Temple and Schur bounds for Mn₄ as a square

Sites 1, 2 are Mn³⁺ (s = 2); sites 3, 4 are Mn⁴⁺ (s = 3/2). H = Σ J Sᵢ·Sⱼ over 4 bonds (model values, cm⁻¹):
J = 40 on 2–3
J = 34 on 1–4
J = 20 on 1–2
J = −10 on 3–4
Bound E(S), the lowest energy of total spin S, and find the ground state's spin.

Bounds are rounded outwards (lower ones down, upper ones up), and the squared elements w and the terms of Schur's sum are rounded up. Errors and differences come from the printed numbers.

With S(…) summing spins, H is H₀ = 34 S₁·S₄ + 40 S₂·S₃ plus V = 20 S₁·S₂ − 10 S₃·S₄. If S(1,4) and S(2,3) have spins a and b, H₀ has Kambe's levels ε = 17 a(a+1) + 20 b(b+1) − 360.75. Piece by piece,
  20 S₁·S₂ ≥ −20×2×(2 + 1) = −120
  −10 S₃·S₄ ≥ −10×(3/2)×(3/2) = −22.5
So V ≥ −120 − 22.5 = −142.5.

By Weyl, a sector's nth level is at least its nth ε − 142.5; ρ is this bound for n = 2. Its first Kambe state has ⟨H⟩ = η ≥ E, where each bond of V adds J × projection factors × the dot product of the groups it joins. V's squared elements w to other states follow from 6j symbols, and only nonzero ones are listed. Temple gives E ≥ η − Σw/(ρ − η) if η < ρ. The Schur complement gives E ≥ L if L < ρ and Σ w/(ε − 142.5 − L) ≤ η − L.

S = 0, 4 multiplets: (a, b) = (1/2, 1/2) at ε = −333, (3/2, 3/2) at −222, (5/2, 5/2) at −37, (7/2, 7/2) at 222.
  η = −333 + 20×2×2×(−3/4) − 10×(−1)×(−1)×(−3/4) = −385.5, and ρ = −364.5.
  To (3/2, 3/2) at −222: w = (20 − 10)²×9/2 = 450
  Temple: E ≥ −385.5 − 450/21 ≥ −406.93.
  Schur: L = −398.67 works, as 450/34.17 ≤ 13.17 ≤ 13.17.

S = 1, 10 multiplets: (a, b) = (1/2, 1/2) at ε = −333, (3/2, 1/2) at −282, (1/2, 3/2) at −273, (3/2, 3/2) at −222, …
  η = −333 + 20×2×2×(1/4) − 10×(−1)×(−1)×(1/4) = −315.5, and ρ = −424.5.
  To (3/2, 1/2) at −282: w = (2×20 − 10)²×1 = 900
  To (1/2, 3/2) at −273: w = (2×20 − 10)²×1 = 900
  To (3/2, 3/2) at −222: w = (20 − 10)²×5/2 = 250
  Temple fails, as η ≥ ρ.
  Schur: L = −436.54 works, as 900/12.04 + 900/21.04 + 250/72.04 ≤ 74.751 + 42.776 + 3.471 = 120.998 ≤ 121.04.

S = 2, 13 multiplets: (a, b) = (3/2, 1/2) at ε = −282, (1/2, 3/2) at −273, (3/2, 3/2) at −222, (5/2, 1/2) at −197, …
  η = −282 + 20×(4/5)×2×(3/4) − 10×(−1)×(1/5)×(3/4) = −256.5, and ρ = −415.5.
  To (1/2, 3/2) at −273: w = (20 − 10)²×9/4 = 225
  To (3/2, 3/2) at −222: w = (4×20 + 10)²×9/50 = 1458
  To (5/2, 1/2) at −197: w = (2×20 − 10)²×21/25 = 756
  To (5/2, 3/2) at −137: w = (20 − 10)²×147/100 = 147
  Temple fails, as η ≥ ρ.
  Schur: L = −417.34 works, as 225/1.84 + 1458/52.84 + 756/77.84 + 147/137.84 ≤ 122.283 + 27.593 + 9.713 + 1.067 = 160.656 ≤ 160.84.

S = 3, 13 multiplets: (a, b) = (3/2, 3/2) at ε = −222, (5/2, 1/2) at −197, (1/2, 5/2) at −173, (5/2, 3/2) at −137, …
  η = −222 + 20×(4/5)×(4/5)×(9/4) − 10×(1/5)×(1/5)×(9/4) = −194.1, and ρ = −339.5.
  To (5/2, 1/2) at −197: w = (20 − 10)²×21/10 = 210
  To (1/2, 5/2) at −173: w = (20 − 10)²×21/10 = 210
  To (5/2, 3/2) at −137: w = (4×20 + 10)²×84/625 < 1089
  To (3/2, 5/2) at −122: w = (4×20 + 10)²×84/625 < 1089
  To (5/2, 5/2) at −37: w = (20 − 10)²×441/625 = 70.56
  Temple fails, as η ≥ ρ.
  Schur: L = −341.47 works, as 210/1.97 + 210/25.97 + 1089/61.97 + 1089/76.97 + 70.56/161.97 ≤ 106.599 + 8.087 + 17.574 + 14.149 + 0.436 = 146.845 ≤ 147.37.

Diagonalization certifies −389.2575 ≤ E(0) ≤ −389.2574. Errors from that upper end, relative to η − E ≈ −385.5 + 389.2574 = 3.7574, with Schur and Ritz keeping the lowest Kambe states exactly:
  Weyl: ≥ −475.5 (2295%)
  Temple: ≥ −406.93 (470%)
  1 state: ≥ −398.67 (251%), ≤ −385.5 (100%)
  2 states: ≥ −389.270 (0.34%), ≤ −389.227 (0.81%)
  3 states: ≥ −389.2575 (<0.01%), ≤ −389.2574 (<0.01%)
Second-order perturbation theory, −385.5 − 450/111 ≈ −389.55, is too low by 7.8% of η − E.

For other spins Weyl gives E(4) ≥ −279.5 from (5/2, 3/2), E(5) ≥ −179.5 from (5/2, 5/2), E(6) ≥ −60.5 from (7/2, 5/2), and no less for the rest. That leaves S = 0, 1 and 2 open. With every sector diagonalized, E(0) ≤ −389.2574 and any other spin has E ≥ −367.661, so 0 is lowest, by at least 21.5964 cm⁻¹.